Ising model on the Shastry–Sutherland lattice, with J₁, J₂, J₄, J₅, J₇ and h

The infinite Shastry–Sutherland lattice has sites (1,−2), (−2,−1), (2,1), (−1,2), repeated with periods (6,0) and (0,6), with metric R² = x² + y². Each site has a spin σ = ±1, and H = Σ J σᵢσⱼ − Σ h σᵢ, counting each pair once, with couplings labelled by symmetry class.

class | R² | example | pairs per site
1 | 8 | (4,−1) to (2,1) | 1/2
2 | 10 | (2,1) to (−1,2) | 2
4 | 32 | (1,−2) to (5,2) | 1/2
5 | 34 | (1,−2) to (−4,1) | 2
7 | 58 | (−5,−2) to (2,1) | 2

Bound the ground-state energy per site, E₀, for (J₁, J₂, J₄, J₅, J₇, h) = (5, 2, 2, 1, −1, 16), (8, 2, 1, −5, 4, 7), (−3, 1, −1, −1, 1, 4), (−20, −10, 21, 9, 10, 44) and (10, 3, 3, −4, 3, 1).

With spatial averages M = ⟨σ⟩ and C = ⟨σᵢσⱼ⟩, the energy per site is E = (1/2)J₁C₁ + 2J₂C₂ + (1/2)J₄C₄ + 2J₅C₅ + 2J₇C₇ − hM. An inequality that holds in every state of a small cluster can be averaged over all the cluster's symmetry images. That makes it a linear constraint on these moments in any configuration, periodic or not. Below, a, b, c, … are the values on a cluster's sites, in order, and brackets give the classes of their pairs. Each step adds a constraint that the last optimum violates, and minimizes E again. The steps were picked from a wider search, with the final certificate known.

For (5, 2, 2, 1, −1, 16), E = −16M + (5/2)C₁ + 4C₂ + C₄ + 2C₅ − 2C₇. Term by term, E ≥ −55/2 at the moments (M, C₁, C₂, C₄, C₅, C₇) = (1, −1, −1, −1, −1, 1).
On the pair a (2,1), b (−1,2) [in class 2], L₁ = ⟨(1−a)(1−b)⟩ = 1 − 2M + C₂ ≥ 0. It was −2 at the last optimum; now linear programming gives E ≥ −39/2 at (1, −1, 1, −1, −1, 1).
On (4,−1), (2,1) [in class 1], L₂ = ⟨(1−a)(1−b)⟩ = 1 − 2M + C₁ ≥ 0. It was −2; now E ≥ −29/2 at (1, 1, 1, −1, −1, 1).
On (1,−2), (−4,1) [in class 5], L₃ = ⟨(1−a)(1−b)⟩ = 1 − 2M + C₅ ≥ 0. It was −2; now E ≥ −23/2 at (0, −1, −1, −1, −1, 1).
On the triangle a (1,−2), b (5,2), c (−2,5) [ab in class 4; ac, bc in 7], ⟨(a+b−c)²⟩ = 3 + 2C₄ − 4C₇ ≥ 1, as the sum is odd, so L₄ = 1 + C₄ − 2C₇ ≥ 0. It was −2; now E ≥ −19/2 at (0, −1, −1, −1, −1, 0).
On (2,1), (−1,2), (1,4) [bc in 1; ab, ac in 2], (a+b+c)² ≥ 1 gives L₅ = 1 + C₁ + 2C₂ ≥ 0. It was −2; now E ≥ −55/6 at (1/3, −1/3, −1/3, −1, −1/3, 0).
On (1,−2), (5,2) [in class 4], L₆ = ⟨(1−a)(1−b)⟩ = 1 − 2M + C₄ ≥ 0. It was −2/3, but (1/3, −1/3, −1/3, −1/3, −1/3, 1/3) still reaches −55/6.
On the rhombus a (1,−2), b (4,−1), c (2,1), d (5,2) [bc in 1; ab, ac, bd, cd in 2; ad in 4], ⟨(a+b+c+d−1)²⟩ = 5 − 8M + 2C₁ + 8C₂ + 2C₄ ≥ 1, so L₇ = 2 − 4M + C₁ + 4C₂ + C₄ ≥ 0. It was −4/3, but (1/3, −1/3, −1/3, 1, −1/3, 1) still reaches −55/6.
On a (1,−2), b (2,1), c (5,2), d (−2,5) [ab, bc in 2; ac, bd in 4; ad, cd in 7], ⟨(a+b+c−d−1)²⟩ = 5 − 4M + 4C₂ − 4C₇ ≥ 1, so L₈ = 1 − M + C₂ − C₇ ≥ 0. It was −2/3; now E ≥ −9 at (1/2, 0, 0, 0, 0, 1/2).
On a (−5,−2), b (4,−1), c (2,1), d (−1,2), e (1,4), f (−2,5), add these lines, whose means follow the arrows:
  a − 2(b + d) − 3(c + e + f) → −12M
  bc + de → 2C₁
  2(ce + ef) + cd + df → 6C₂
  2cf → 2C₄
  bd + be → 2C₅
  −(ac + af) → −2C₇
  bf − ae → 0, in a further class 9′, with R² = 72
Over 2⁶ states the least sum is −6, so L₉ = 3 − 6M + C₁ + 3C₂ + C₄ + C₅ − C₇ ≥ 0. It was −1/2; now E ≥ −89/10 at (3/5, 1/5, 1/5, 1/5, 1/5, 3/5).
The certificate is E + 89/10 = (16/5)L₁ + (23/10)L₂ + (9/5)L₃ + (4/5)L₄ + (1/5)L₈ + (1/5)L₉, in which no term is negative. From above, a search of periodic cells suggests σ = −1 only where y ≡ 1, 8 mod 15 (20-site cell). Per cell 4 of 10, 16 of 40, 4 of 10, 16 of 40 and 8 of 40 pairs are antiparallel, which matches the optimum, so E₀ = −89/10.
Relative to the ordering energy (a uniformly random configuration’s energy minus this one’s), 89/10, the gap went 209%, 119%, 63%, 29%, 6.7%, 3.0%, 3.0%, 3.0%, 1.1%, 0, and dropping one constraint reopens it to 18% (L₁), 52% (L₂), 40% (L₃), 1.1% (L₈) or 1.1% (L₉). Dropping just L₄ costs nothing. As C₇ = 3/5 + (1/5)L₁ − (1/5)L₂ − (1/5)L₃ − (1/5)L₄ − (4/5)L₈ + (1/5)L₉, any configuration within ε of E₀ has 3/5 − 4ε ≤ C₇ ≤ 3/5 + ε.

For (8, 2, 1, −5, 4, 7), E = −7M + 4C₁ + 4C₂ + (1/2)C₄ − 10C₅ + 8C₇. With L₁ to L₉, E ≥ −45/2 at (1/3, −1/3, −1/3, 1, 1, −1).
On (4,−1), (−1,2), (1,4) [bc in 1; ab, ac in 5], (b+c−a)² ≥ 1 gives L₁₀ = 1 + C₁ − 2C₅ ≥ 0. It was −4/3; now E ≥ −107/6 at (1/3, 1, −1/3, −1/3, 1, −1).
On a (1,4), b (4,−1), c (1,−2), d (8,1) [bc in 2; ab in 5; cd, da in 7], one of a = b, b ≠ c, c ≠ d, d ≠ a must fail. Their failure rates obey (1 − C₅)/2 + (1 + C₂)/2 + 2(1 + C₇)/2 ≥ 1, or L₁₁ = 2 + C₂ − C₅ + 2C₇ ≥ 0. It was −4/3; now E ≥ −33/2 at (1, 1, 1, 1, 1, −1).
On (−4,1), (2,1), (1,4) [bc in 2; ac in 5; ab in a further class 6, with R² = 36], (b+c−a)² ≥ 1 gives 1 + C₂ − C₅ − C₆ ≥ 0. On a (−5,−2), b (1,−2), c (2,1), d (−2,5) [bc in 2; cd in 4; ab in 6; ac, ad, bd in 7], ⟨(a+b+c+d−1)²⟩ = 5 − 8M + 2C₂ + 2C₄ + 6C₇ + 2C₆ ≥ 1, so 2 − 4M + C₂ + C₄ + 3C₇ + C₆ ≥ 0. Adding these two cancels C₆ and leaves L₁₂ = 3 − 4M + 2C₂ + C₄ − C₅ + 3C₇ ≥ 0. It was −2; now E ≥ −79/6 at (1/3, −1/3, 1/3, 1, 1/3, −1).
On a (−5,−2), b (4,−1), c (2,1), d (−1,2), e (1,4), f (−2,5), g (5,8), add:
  2b − 2(a + c + d + e + g) − 4f → −12M
  2de → 2C₁
  2(df + ef) → 4C₂
  2cf − (ad + eg) → 0, in class 4
  −2(bd + be) → −4C₅
  2(ac + af + cg + fg) → 8C₇
  ae + dg − 2bf → 0, in class 9′
Over 2⁷ states the least sum is −10, so L₁₃ = 5 − 6M + C₁ + 2C₂ − 2C₅ + 4C₇ ≥ 0. It was −4/3; now E ≥ −73/6 at (1/3, 1, 1, 1/3, 1, −1).
On the sites of L₁₃, add:
  −4(a + c + f + g) → −16M
  2(bc + de) → 4C₁
  −2(cd + ce) → −4C₂
  2cf − 3(ad + eg) → −4C₄
  −2(bd + be) → −4C₅
  4(ac + af + cg + fg) → 16C₇
  ae + dg − 2bf → 0, in class 9′
Over 2⁷ states the least sum is −16, so L₁₄ = 4 − 4M + C₁ − C₂ − C₄ − C₅ + 4C₇ ≥ 0. It was −8/3; now E ≥ −119/10 at (1/3, 1, −1/15, 13/15, 1, −7/15).
The certificate is E + 119/10 = (16/5)L₁₀ + (3/2)L₁₁ + (3/5)L₁₂ + (7/10)L₁₃ + (1/10)L₁₄. Take σ = −1 only where x − y ≡ 0, 1, 2, 7, 8, 9 mod 15 (20-site cell). Per cell 4 of 10, 24 of 40, 2 of 10, 8 of 40 and 32 of 40 pairs are antiparallel, and the moments are (1/5, 1/5, −1/5, 3/5, 3/5, −3/5), so E₀ = −119/10.
Relative to the ordering energy, 119/10, the gap went 89%, 50%, 39%, 11%, 2.2%, 0, and dropping one constraint reopens it to 54% (L₁₀), 18% (L₁₁), 5.0% (L₁₂), 2.9% (L₁₃) or 2.2% (L₁₄). The simpler choice of σ = −1 only where y ≡ 1, 2, 7, 11, 16, 17, 20, 22 mod 24 (16-site cell) has moments (0, −1/2, −1/4, 1/2, 1/4, −3/4), so the certificate's nonzero terms are L₁₂ = 1/2 and L₁₃ = 1/2, and it lies (3/5)·(1/2) + (7/10)·(1/2) = 13/20 above the lower bound.

For (−3, 1, −1, −1, 1, 4), E = −4M − (3/2)C₁ + 2C₂ − (1/2)C₄ − 2C₅ + 2C₇. With L₁ to L₁₄, E ≥ −20/3 at (1/3, 1, −1/3, 1, 1, −1/3).
On (4,−1), (2,1), (−1,2) [ab in 1; bc in 2; ac in 5], (b+c−a)² ≥ 1 gives L₁₅ = 1 − C₁ + C₂ − C₅ ≥ 0. It was −4/3; now E ≥ −5 at (1, 1, 1, 1, 1, 1/2).
On (−5,−2), (2,1) [in class 7], L₁₆ = ⟨(1−a)(1−b)⟩ = 1 − 2M + C₇ ≥ 0. It was −1/2; now E ≥ −40/9 at (1/3, 1/9, −1/3, 1, 5/9, −1/3).
On a (4,−1), b (2,1), c (−1,2), d (1,4) [ab, cd in 1; bc, bd in 2; ac, ad in 5], ⟨(b+c+d−a−1)²⟩ = 5 − 4M + 4C₂ − 4C₅ ≥ 1, so L₁₇ = 1 − M + C₂ − C₅ ≥ 0. It was −2/9; now E ≥ −22/5 at (1/5, 1/5, −3/5, 1, 1/5, −3/5).
On a (1,−2), b (−2,−1), c (4,−1), d (2,1), e (−1,2), f (5,2), g (1,4), add:
  −a − 2f − 3(b + d + e) → −12M
  −2cd → −2C₁
  3(be + de) + 2(cf + dg) + ab + ad → 12C₂
  −2(bg + ce + cg) → −6C₅
  2bf → 2C₇
  ae + bd − 2fg → 0, in a further class 3, with R² = 20
Over 2⁷ states the least sum is −10, so L₁₈ = 5 − 6M − C₁ + 6C₂ − 3C₅ + C₇ ≥ 0. It was −6/5; now E ≥ −61/14 at (2/7, 2/7, −1/7, 1, 4/7, −3/7).
On (1,−2), (2,1), (−2,5) [ab in 2; bc in 4; ac in 7], (a−b+c)² ≥ 1 gives L₁₉ = 1 − C₂ − C₄ + C₇ ≥ 0. It was −2/7; now E ≥ −17/4 at (1/2, 1/2, 0, 1, 1/2, 0).
The certificate is E + 17/4 = (11/8)L₁₅ + (3/2)L₁₆ + (1/4)L₁₇ + (1/8)L₁₈ + (3/8)L₁₉ + (1/8)(1 − C₄). Take σ = −1 only where x − y ≡ 1 mod 8 (16-site cell). Per cell 2 of 8, 16 of 32, 0 of 8, 8 of 32 and 16 of 32 pairs are antiparallel, which matches the optimum, so E₀ = −17/4.
Relative to the ordering energy, 17/4, the gap went 57%, 18%, 4.6%, 3.5%, 2.5%, 0, and dropping one constraint reopens it to 24% (L₁₅), 18% (L₁₆), 0.84% (L₁₇), 3.5% (L₁₈) or 2.5% (L₁₉). For general couplings the multipliers are (2h − 5J₁ − 8J₂ − 4J₅ − 8J₇)/8 on L₁₅, (2h − J₁ − 4J₂ − 4J₇)/2 on L₁₆, (J₁ − 8J₂ − 12J₅ − 8J₇ + 2h)/4 on L₁₇, (J₁ + 8J₂ + 4J₅ + 8J₇ − 2h)/8 on L₁₈, (3J₁ + 8J₂ − 4J₅ + 24J₇ − 6h)/8 on L₁₉ and (4J₅ + 6h − 3J₁ − 8J₂ − 4J₄ − 24J₇)/8 on (1 − C₄). Varying h alone, the proof holds for 23/6 ≤ h ≤ 9/2. Below 23/6 the structure is beaten by σ = −1 only where x − y ≡ 0, 1, 2, 7, 8, 9 mod 15 (20-site cell), with moments (1/5, 1/5, −1/5, 3/5, 3/5, −3/5). Above 9/2 it is beaten by σ = +1 everywhere, with moments (1, 1, 1, 1, 1, 1).

For (−20, −10, 21, 9, 10, 44), E = −44M − 10C₁ − 20C₂ + (21/2)C₄ + 18C₅ + 20C₇. With L₁ to L₁₉, E ≥ −157/2 at (0, 1, 1, −1, −1, −1).
On the sites of L₁₅, (a−b+c)² ≥ 1 gives L₂₀ = 1 − C₁ − C₂ + C₅ ≥ 0. It was −2; now E ≥ −117/2 at (0, −1, 1, −1, −1, −1).
On (1,−2), (2,1), (5,2) [ab, bc in 2; ac in 4], (a−b+c)² ≥ 1 gives L₂₁ = 1 − 2C₂ + C₄ ≥ 0. It was −2; now E ≥ −97/2 at (0, 0, 0, −1, −1, −1).
On the sites of L₄, (a+b+c)² ≥ 1 gives L₂₂ = 1 + C₄ + 2C₇ ≥ 0. It was −2; now E ≥ −245/6 at (1/3, 1/3, 1/3, −1/3, −1/3, −1/3).
On a (−1,−4), b (1,−2), c (4,−1), d (2,1), e (5,2), f (7,4), add:
  −(a + c + d + f) → −4M
  cd − (ab + ef) → −C₁
  −(bc + bd + ce + de) → −4C₂
  be → C₄
  ac + ad + cf + df → 4C₅
Over 2⁶ states the least sum is −4, so L₂₃ = 4 − 4M − C₁ − 4C₂ + C₄ + 4C₅ ≥ 0. It was −2/3; now E ≥ −703/18 at (1/3, 5/9, 1/3, −1/3, −1/9, −1/3).
On a (2,−5), b (1,−2), c (−2,−1), d (8,1), e (−1,2), f (5,2), g (1,4), k (4,5), add:
  −2(a + c + d + e + g + k) → −12M
  −2eg → −2C₁
  −(ab + bc + df + fk) → −4C₂
  2(ac + dk) → 4C₄
  2(cg + ek) → 4C₅
  2(ae + dg) + af + bd + bk + cf → 8C₇
Over 2⁸ states the least sum is −10, so L₂₄ = 5 − 6M − C₁ − 2C₂ + 2C₄ + 2C₅ + 4C₇ ≥ 0. It was −4/9; now E ≥ −377/10 at (2/5, 3/5, 2/5, −1/5, 0, −1/5).
The certificate is E + 377/10 = (7/4)L₆ + (39/5)L₁₆ + (53/10)L₂₀ + L₂₁ + (33/20)L₂₃ + (61/20)L₂₄. Take σ = −1 only where 2x − y ≡ 0, 5, 7, 8, 10 mod 15 (20-site cell). Per cell 2 of 10, 12 of 40, 6 of 10, 20 of 40 and 24 of 40 pairs are antiparallel, which matches the optimum, so E₀ = −377/10.
Relative to the ordering energy, 377/10, the gap went 108%, 55%, 29%, 8.3%, 3.6%, 0, and dropping one constraint reopens it to 3.7% (L₆), 8.6% (L₁₆), 4.2% (L₂₀), 3.2% (L₂₁), 2.5% (L₂₃) or 3.6% (L₂₄). For general couplings the multipliers are (2J₂ + J₄ + h − J₁ − 2J₅ − 4J₇)/4 on L₆, (3h − J₁ − 6J₂ − 3J₄ − 10J₅ − 2J₇)/5 on L₁₆, (h − 7J₁ − 2J₂ − J₄ − 10J₅ − 4J₇)/10 on L₂₀, −J₂ − J₅ on L₂₁, (3J₁ − 2J₂ − J₄ + 10J₅ − 4J₇ + h)/20 on L₂₃ and (J₁ + 6J₂ + 3J₄ + 10J₅ + 12J₇ − 3h)/20 on L₂₄. Varying J₂ alone, the proof holds for −27/2 ≤ J₂ ≤ −9.

For (10, 3, 3, −4, 3, 1), E = −M + 5C₁ + 6C₂ + (3/2)C₄ − 8C₅ + 6C₇. With L₁ to L₂₄, E ≥ −10 at (0, 0, −1/2, 0, 1/2, −1/2).
On a (2,−5), b (−1,−4), c (5,−4), d (1,−2), e (7,−2), f (−2,−1), g (4,−1), k (2,1), l (8,1), m (−1,2), o (5,2), p (1,4), r (7,4), s (4,5), add:
  2(g + k) − 2(a + b + d + f + l + o + r + s) → −12M
  4gk + 2(bd + ce + mp + or) → 12C₁
  2(ab + ad + bf + df + lo + lr + os + rs) + cg + dg + dk + eg + go + km + ko + kp → 24C₂
  2(af + ls) → 4C₄
  −(ae + ck + cl + ek + fp + gm + gp + ms) − 2(bg + bk + gr + kr) → −16C₅
  2(ao + dl + ds + fo) + am + cf + es + lp → 12C₇
Over 2¹⁴ states the least sum is −24, so L₂₅ = 6 − 3M + 3C₁ + 6C₂ + C₄ − 4C₅ + 3C₇ ≥ 0. It was −1/2; now E ≥ −59/6 at (1/18, −4/9, −5/18, 4/9, 5/18, −13/18).
The certificate is E + 59/6 = (4/3)L₅ + (8/3)L₁₀ + (4/3)L₁₁ + (7/6)L₂₂ + (1/3)L₂₅. Take σ = −1 only at (1,−14), (4,−13), (1,−8), (4,−7), (5,−4), (1,−2), (−10,1), (−4,1), (2,1), (−1,2), (5,2), (−8,5), with periods (6,6), (18,−18) (24-site cell). Per cell 8 of 12, 32 of 48, 4 of 12, 16 of 48 and 40 of 48 pairs are antiparallel, and the moments are (0, −1/3, −1/3, 1/3, 1/3, −2/3), so E₀ = −59/6.
Relative to the ordering energy, 59/6, the gap went 1.7%, 0, and dropping one constraint reopens it to 20% (L₅), 54% (L₁₀), 9.0% (L₁₁), 24% (L₂₂) or 1.7% (L₂₅). The simpler choice of σ = −1 only where y ≡ 1, 2, 7, 11, 16, 17, 20, 22 mod 24 (16-site cell) has moments (0, −1/2, −1/4, 1/2, 1/4, −3/4), so the certificate's nonzero term is L₂₅ = 1/4, and it lies (1/3)·(1/4) = 1/12 above the lower bound.

The searches whose results were kept took 2 s.